⁵⁵Ca in the f7/2–p3/2–p1/2–f5/2 shell model with a surface delta force, spin 3/2

⁵⁵Ca is modelled as 15 neutrons outside an inert ⁴⁰Ca core, in the finite basis of the orbits 0f7/2, 1p3/2, 1p1/2 and 0f5/2 at ε = 0, 2.1, 4 and 6.5 MeV. They interact only through the surface delta force −4πA δ(Ω₁₂), with all radial integrals set to 1 and A = 0.4 MeV. Bound E, the lowest of the 198 levels with spin I = 3/2.

Bounds are rounded outwards (lower ones down, upper ones up). Gaps come from the printed numbers, and each set of other percentages is rounded to sum to 100%, counting any unlisted rest.

Some diagonal elements of the interaction V, in MeV:
p3/2–p3/2, J = 0, 2: −0.80, −0.16
p3/2–p1/2, J = 1, 2: 0, −0.32
p3/2–f5/2, J = 1…4: 0, −0.14, 0, −0.46
p1/2–p1/2, J = 0: −0.40
p1/2–f5/2, J = 2, 3: −0.48, 0
f5/2–f5/2, J = 0, 2, 4: −1.20, −0.27, −0.11
Between J = 0 pairs in f7/2, p3/2, p1/2, f5/2, V ≈ [−1.60, −1.13, −0.80, −1.39; −1.13, −0.80, −0.57, −0.98; −0.80, −0.57, −0.40, −0.69; −1.39, −0.98, −0.69, −1.20].

Average over all determinants of (f7/2)⁸ (p3/2)⁴ (p1/2)² (f5/2)¹. Pair counts times means of the unrounded V are 28·(−0.2286) for f7/2–f7/2, 32·(−0.2000) for f7/2–p3/2, 16·(−0.2000) for f7/2–p1/2, 8·(−0.2000) for f7/2–f5/2, 6·(−0.2667) for p3/2–p3/2, 8·(−0.2000) for p3/2–p1/2, 4·(−0.2000) for p3/2–f5/2, 1·(−0.4000) for p1/2–p1/2 and 2·(−0.2000) for p1/2–f5/2. With Σε = 22.9, this centroid, taken without regard to spin, is 0.50.

H is the sum over 105 pairs of V + (ε₁ + ε₂)/14, whose lowest eigenvalues are at least −3.641 (J = 0), −2.307 (J = 2), −1.221 (J = 4) and −0.323 (J = 6). So E ≥ 105·(−3.641) ≥ −382.31. By Sasaki's bound one pair state holds at most (15 − 1)/2 = 7 pairs, so filling the multiplets gives E ≥ 7·(−3.641) + 35·(−2.307) + 63·(−1.221) ≥ −183.16.

Minimizing ⟨H⟩ over two-body density matrices that obey necessary conditions gives a lower bound. Coupled to good angular momentum, the matrix has 94 entries, with ⟨I²⟩ = 15/4 (which fixes the spin only on average). D, Q and G require ⟨O†O⟩ ≥ 0 for O = aa, a†a† and a†a, and T1 and T2 require ⟨O†O + OO†⟩ ≥ 0 for a†a†a† and a†a†a, in blocks labelled by the rank of O. Where a row's optimum clearly violates a block not yet imposed, one is named.
conditions | blocks, largest size | E ≥ | gap | violated eigenvalue | time
D | 7, 8 | −214.37 | 5415% | G(1): −11 | 40 ms
DQ | 14, 8 | −10.63 | 321% | G(1): −0.93 | 60 ms
DG | 15, 13 | −1.72 | 98% | Q(0): −0.31 | 0.1 s
DQG | 22, 13 | −0.74 | 74% | T1(3/2): −0.024 | 0.1 s
+T1 | 31, 28 | −0.67 | 72% | T2(7/2): −0.013 | 0.5 s
+T2 | 41, 89 | −0.54 | 69% | – | 3 s
From above, diagonalization (1,544 states, 1 s) gives 2.21. So −0.54 ≤ E ≤ 2.21 MeV, with the lower bound from the +T2 row, whose own certificate isn't printed. Gaps to that upper bound are shares of 4.00 MeV, the depth of V's lowest eigenvalue.

In the trial state, the DQG certificate's squares make up its gap of 2.95 MeV (G 64%, Q 20%, D 16%). Of its 8 G blocks, these matter most. Listed, from unrounded values, are the lowest eigenvalue at the DQ optimum, the MeV lost if the block is dropped, its squares' value in the trial state, and the main transitions in its leading square.
block | eigenvalue | loss | value | transitions
(1) | −0.93 | 0.81 | 0.56 | 71% f5/2→f7/2, 13% p1/2→p3/2, 4% p3/2→p1/2
(3) | −0.85 | 0.23 | 0.92 | 32% p1/2→f7/2, 18% f7/2→f7/2, 15% p3/2→f7/2
(2) | −0.85 | 0.16 | 0.30 | 45% f5/2→f7/2, 20% f5/2→p3/2, 12% p3/2→f7/2
(4) | −0.54 | 0.063 | 0.06 | 64% f5/2→f7/2, 24% f5/2→p3/2, 7% p1/2→f7/2
(5) | −0.79 | 0.011 | 0.03 | 44% p3/2→f7/2, 39% f7/2→f7/2, 16% f7/2→p3/2

The orbits' occupations (uncertified), and the number of pairs in the fullest J = 0 state:
optimum | f7/2 | p3/2 | p1/2 | f5/2 | pairs
DQ | 6.81 | 3.47 | 1.39 | 3.34 | 7.06
DQG | 7.92 | 3.92 | 1.90 | 1.26 | 1.19
+T1 | 7.91 | 3.92 | 1.88 | 1.29 | 1.20
+T2 | 7.92 | 3.92 | 1.85 | 1.31 | 1.19
diagonalization | 7.95 | 3.91 | 1.00 | 2.14 | 1.00

With ⟨H⟩ ≤ 2.21 added, the last rung proves that the lowest state has, on average, 7.15 to 8.00 nucleons in f7/2, 2.94 to 4.00 in p3/2, 0.48 to 2.00 in p1/2 and 1.15 to 2.82 in f5/2.